One qubit and two modes with longitudinal and transverse coupling

With Pauli matrices X, Y, Z and untruncated oscillators a and b, in units of a's quantum,
H = 0.5Z + a†a + 1.5b†b + 0.4Z(a + a†) + 0.4X(b + b†).
Bound the ground energy E from below, by sums of squares and by constraints on the ground state's moments.

Bounds are rounded outwards (lower ones down, upper ones up). Gaps and percentages come from the printed numbers, unless stated otherwise.

H is real and commutes with Z(−1)^(b†b). A Ritz state with up to 6 quanta gives E ≤ −0.71491004, which is S ≈ 0.215 below the uncoupled level at −0.500. Dropping the squares A†A with A = 0.4Z + a and 1.5A†A with A = (4/15)X + b leaves −4/15 + 0.5Z, so E ≥ −0.7667, a gap of 0.24 S.

Any other squares A†A may be dropped too, if what remains acts on the qubit alone. Letting A combine a, a†, b, b† and qubit operators of the same symmetry gives −0.7265, closing 78% of that gap. Further terms in A, the best pair first, with the runners-up in brackets:
iYa and iYa†: −0.7174, 95% closed (in their place, the pair with iYb would reach about −0.7174 and that with Xb −0.7179).
Xa and Xa†: −0.7160, 98% closed (in their place, the pair with Zb would reach about −0.7160 and that with Xb −0.7170).
Zb and Zb†: −0.71505, 99.7% closed (in their place, the pair with Za would reach about −0.71597 and that with iYb −0.71597).

Pruned and rounded, such a certificate is H = R + Σ Qᵢⱼvᵢ†vⱼ, with Q positive semidefinite and given by its lower triangle:
v = (a),
Q = [0.001].
v = (X, iY, b, b†, iYa, iYa†),
Q = [0.453; −0.25, 0.241; 0.308, −0.066, 1.476; 0.092, −0.066, 0, 0.024; −0.383, −0.006, −0.001, −0.066, 0.995; −0.017, 0.006, −0.066, −0.001, 0, 0.004].
Expanding reproduces H's terms with oscillators, here up to adjoints:
Za: 0.383 + 0.017 = 0.4
Xb: 0.308 + 0.092 = 0.4
a†a: 0.001 + 0.995 + 0.004 = 1
b†b: 1.476 + 0.024 = 1.5
a: −0.006 + 0.006 = 0
iYb: 0.066 − 0.066 = 0
iYab: 0.066 − 0.066 = 0
iYb†a: −0.001 + 0.001 = 0
What remains is R = −0.722, so E ≥ −0.722. This short version closes 86% of the first gap.

Allowing every A that is linear in the oscillators is the same as minimizing ⟨H⟩ over moments of degree 2 with all ⟨A†A⟩ ≥ 0, and gives −0.71505. An eigenstate also has ⟨[H, O]⟩ = 0, which that optimum violates. For example, with shares from unrounded bounds:
[H, Za] = −0.4 − Za − 0.8i(Yab + Yb†a) has the mean 0.0012. Imposed alone, it closes under 1% of what is left.
[H, Xb] = −0.4 − 1.5Xb + iYb + 0.8i(Yab + Ya†b) has the mean 4.8e-4. Imposed alone, it closes under 1% of what is left.
A ground state has ⟨O†[H, O]⟩ ≥ 0 as well, since O cannot lower its energy. The cases that limit the fourth moments are
O = a²: ⟨0.8Za†²a + 2a†²a²⟩ ≤ 0.
O = ab: ⟨0.4(Xa†b†a + Za†b†b) + 2.5a†b†ab⟩ ≤ 0.
O = b²: ⟨0.8Xb†²b + 3b†²b²⟩ ≤ 0.

In the table O runs over the products whose commutator fits the degree, and ⟨Oᵢ†[H, Oⱼ]⟩ is a positive matrix.
constraints | moments | lower bound | gap/S | time
degree 2: squares | 17 | −0.71505 | 6.5e-4 | 10 ms
and [H, O] | 17 | −0.71504 | 6.0e-4 | 10 ms
and O†[H, O] | 17 | −0.71504 | 6.0e-4 | 20 ms
degree 4: squares alone | 75 | −0.71505 | 6.5e-4 | 40 ms
and O†[H, O] for O = a², ab, b² | 75 | −0.7149119 | 8.7e-6 | 40 ms
and [H, O] | 75 | −0.7149111 | 4.9e-6 | 40 ms
and O†[H, O] | 75 | −0.71491006* | 9.3e-8 | 60 ms
*Proved, but the solver was too inaccurate to tell whether these constraints give more.
Squares of degree 4 alone gain nothing, as their quartic terms cannot cancel. The solver's residuals are bounded with the ground state's ‖aᵏψ‖ ≤ 0.4ᵏ and ‖bᵏψ‖ ≤ (4/15)ᵏ, which follow from taking those powers for O. Maximizing ⟨H⟩ under the last row's constraints gives E ≤ −0.7149100 with no trial state.

With ⟨H⟩ held below the Ritz bound, the sixth row encloses these moments of the equal mixture of ground states:
moment | first row's optimum (uncertified) | proved
⟨Z⟩ | −0.961 | [−0.9613, −0.9612]
⟨Za⟩ | −0.378 | [−0.3777, −0.3776]
⟨Xb⟩ | −0.141 | [−0.1402, −0.1401]
⟨a²⟩ | 0.151 | [0.1510, 0.1511]
⟨a†a⟩ | 0.149 | [0.1487, 0.1488]
⟨b†b⟩ | 0.021 | [0.0207, 0.0208]